Density inequalities against level counting for Hg

In atomic units and in the continuum, 80 electrons around a fixed charge 80 have H = Σ (pᵢ²/2 − 80/rᵢ) + Σ 1/rᵢⱼ, with 3160 pairs. Bound the lowest energy E.

Final and intermediate bounds are rounded outwards (lower ones down, upper ones up) unless marked ≈, with the constant K rounded down. Gaps come from the printed bounds.

1. No repulsion. The kinetic energy at density ρ is at least K∫ρ^(5/3) (Lieb–Thirring), with K = 2.23 (Frank, Hundertmark, Jex and Nam), and Kρ^(5/3) − Wρ ≥ −cW₊^(5/2) with c = 0.4(0.6/K)^(3/2). Here c ≤ 0.0559. Write 80/r = W + 80/0.47, so that W > 0 only for r < 0.47 and ∫W₊^(5/2) = (5π²/4)·80^(5/2)·√0.47 ≤ 484200. Then E ≥ −0.0559·484200 − 80·80/0.47 ≥ −40690.

2. Screening. By Lieb and Oxford, Σ 1/rᵢⱼ averages at least the Hartree energy D less 1.68∫ρ^(4/3). Since 1.68ρ^(4/3) ≤ 0.06ρ^(5/3) + 0.84²ρ/0.06, that costs 0.84²·80/0.06 = 940.8 and leaves K = 2.17, with c ≤ 0.0582. By convexity D ≥ ∫ρu/r − ½∫u′²dr for any u(r) with u(0) = 0.
Take u = 80 − 80(1 − x)² for x = r/0.42 below 1, and u = 80 beyond. Then (80 − u)/r = W, with W = 80(1 − x)²/r inside and W = 0 outside.
½∫u′²dr = (80²·4/3)/0.84 ≤ 10160 and ∫W₊^(5/2) = 4π·(512/693)·80^(5/2)·√0.42 ≤ 344500, so
E ≥ −0.0582·344500 − 10160 − 940.8 ≥ −31160.
With u = 80 − 80e^(−6r) the potential left over has rW = 80e^(−6r).
½∫u′²dr = 80²·6/4 = 9600 and ∫W₊^(5/2) = 4π·80^(5/2)·√(π/15) ≤ 329300, so
E ≥ −0.0582·329300 − 9600 − 940.8 ≥ −29710.

3. Counting levels instead. Without repulsion the electrons fill the shells −3200/n² as 2, 8, 18, 32, 20, and E ≥ −3200·(2 + 8/4 + 18/9 + 32/16 + 20/25) = −28160.

4. A trial state. For this bound, take the filling 1s² 2p⁶ 2s² 3d¹⁰ 3s² 3p⁶ 4f¹⁴ 4s² 4p⁶ 4d¹⁰ 5g¹⁸ 5s², which needn't be the atom's own. Average over determinants and drop exchange. By Newton's theorem each pair repels by at most ⟨1/r⟩ of its later member, so each subshell sees a point charge Z* and can be hydrogenic. Within a nodeless one there is a further factor 1 − C(4n, 2n)/16ⁿ, at most 5/8 for 1s, 0.73 for 2p, 0.78 for 3d, 0.81 for 4f and 0.83 for 5g. Some combination of hydrogenic 1s, 2s, 3s, 4s and 5s is orthogonal to the 1s, 2s, 3s and 4s already chosen, and serves as 5s with energy at most −Z*²/50; likewise for 2s, 3s, 3p, 4s, 4p and 4d.
1s²: Z* = 80 − 5/16 = 79.6875, energy −2·79.6875²/2 ≤ −6350
2p⁶: Z* = 80 − 2 − 2.5·0.73 = 76.175, energy −6·76.175²/8 ≤ −4351
2s²: Z* = 80 − 8 − 0.5 = 71.5, energy −2·71.5²/8 ≤ −1278
3d¹⁰: Z* = 80 − 10 − 4.5·0.78 = 66.49, energy −10·66.49²/18 ≤ −2456
3s²: Z* = 80 − 20 − 0.5 = 59.5, energy −2·59.5²/18 ≤ −393
3p⁶: Z* = 80 − 22 − 2.5 = 55.5, energy −6·55.5²/18 ≤ −1026
4f¹⁴: Z* = 80 − 28 − 6.5·0.81 = 46.735, energy −14·46.735²/32 ≤ −955
4s²: Z* = 80 − 42 − 0.5 = 37.5, energy −2·37.5²/32 ≤ −87
4p⁶: Z* = 80 − 44 − 2.5 = 33.5, energy −6·33.5²/32 ≤ −210
4d¹⁰: Z* = 80 − 50 − 4.5 = 25.5, energy −10·25.5²/32 ≤ −203
5g¹⁸: Z* = 80 − 60 − 8.5·0.83 = 12.945, energy −18·12.945²/50 ≤ −60
5s²: Z* = 80 − 78 − 0.5 = 1.5, energy −2·1.5²/50 = −0.09
The sum is −17369.09, and rounding up, E ≤ −17360.

Result: −28160 ≤ E ≤ −17360. Relative to the trial state's total binding, 17360, the gaps are 134% (Lieb–Thirring), 79.5% (quadratic screening), 71.1% (exponential screening) and 62.2% (bare shells). A numerical mean field gives −18410 (uncertified), 9750 above the lower bound and 1050 below the upper. Steps 1 and 3 bound the same operator, and step 1 is 12530 lower. With its radius retuned it scales as 1/K, so the semiclassical K = 2.871 would give −40690·2.23/2.871 ≈ −31600. Screening wins back 10980, which is less than that loss of 12530.

Second case. Density inequalities against level counting for Ac⁹⁺. 80 electrons around a fixed charge 89 have H = Σ (pᵢ²/2 − 89/rᵢ) + Σ 1/rᵢⱼ, with 3160 pairs.

1. No repulsion. Here c ≤ 0.0559. Write 89/r = W + 89/0.42, so that W > 0 only for r < 0.42 and ∫W₊^(5/2) = (5π²/4)·89^(5/2)·√0.42 ≤ 597500. Then E ≥ −0.0559·597500 − 80·89/0.42 ≥ −50360.

2. Screening. By Lieb and Oxford, Σ 1/rᵢⱼ averages at least the Hartree energy D less 1.68∫ρ^(4/3). Since 1.68ρ^(4/3) ≤ 0.06ρ^(5/3) + 0.84²ρ/0.06, that costs 0.84²·80/0.06 = 940.8 and leaves K = 2.17, with c ≤ 0.0582. By convexity D ≥ ∫ρu/r − ½∫u′²dr for any u(r) with u(0) = 0.
Take u = 89 − 9x − 89(1 − x)² for x = r/0.4 below 1, and u = 80 beyond. Then (89 − u)/r = W + 9/0.4, with W = 89(1 − x)²/r inside and W ≤ 0 outside.
½∫u′²dr = (89²·4/3 − 2·9·89 + 9²)/0.8 ≤ 11310 and ∫W₊^(5/2) = 4π·(512/693)·89^(5/2)·√0.4 ≤ 438800, so
E ≥ −0.0582·438800 − 11310 − 80·9/0.4 − 940.8 ≥ −39590.
Take u = 89 − 9x − 89(1 − x)⁴ for x = r/0.7 below 1, and u = 80 beyond. Then (89 − u)/r = W + 9/0.7, with W = 89(1 − x)⁴/r inside and W ≤ 0 outside.
½∫u′²dr = (89²·16/7 − 2·9·89 + 9²)/1.4 ≤ 11850 and ∫W₊^(5/2) = 4π·(524288/969969)·89^(5/2)·√0.7 ≤ 424700, so
E ≥ −0.0582·424700 − 11850 − 80·9/0.7 − 940.8 ≥ −38540.

3. Counting levels instead. Without repulsion the electrons fill the shells −7921/(2n²) as 2, 8, 18, 32, 20, and E ≥ −(7921/2)·(2 + 8/4 + 18/9 + 32/16 + 20/25) ≥ −34860.

4. A trial state.
1s²: Z* = 89 − 5/16 = 88.6875, energy −2·88.6875²/2 ≤ −7865
2p⁶: Z* = 89 − 2 − 2.5·0.73 = 85.175, energy −6·85.175²/8 ≤ −5441
2s²: Z* = 89 − 8 − 0.5 = 80.5, energy −2·80.5²/8 ≤ −1620
3d¹⁰: Z* = 89 − 10 − 4.5·0.78 = 75.49, energy −10·75.49²/18 ≤ −3165
3s²: Z* = 89 − 20 − 0.5 = 68.5, energy −2·68.5²/18 ≤ −521
3p⁶: Z* = 89 − 22 − 2.5 = 64.5, energy −6·64.5²/18 ≤ −1386
4f¹⁴: Z* = 89 − 28 − 6.5·0.81 = 55.735, energy −14·55.735²/32 ≤ −1359
4s²: Z* = 89 − 42 − 0.5 = 46.5, energy −2·46.5²/32 ≤ −135
4p⁶: Z* = 89 − 44 − 2.5 = 42.5, energy −6·42.5²/32 ≤ −338
4d¹⁰: Z* = 89 − 50 − 4.5 = 34.5, energy −10·34.5²/32 ≤ −371
5g¹⁸: Z* = 89 − 60 − 8.5·0.83 = 21.945, energy −18·21.945²/50 ≤ −173
5s²: Z* = 89 − 78 − 0.5 = 10.5, energy −2·10.5²/50 ≤ −4.4
The sum is −22378.4, and rounding up, E ≤ −22370.

Result: −34860 ≤ E ≤ −22370. Relative to the trial state's total binding, 22370, the gaps are 125% (Lieb–Thirring), 77.0% (quadratic screening), 72.3% (quartic screening) and 55.8% (bare shells). A numerical mean field gives −23710 (uncertified). Steps 1 and 3 bound the same operator, and step 1 is 15500 lower. With its radius retuned it scales as 1/K, so the semiclassical K = 2.871 would give −50360·2.23/2.871 ≈ −39100. Screening wins back 11820, which is less than that loss of 15500.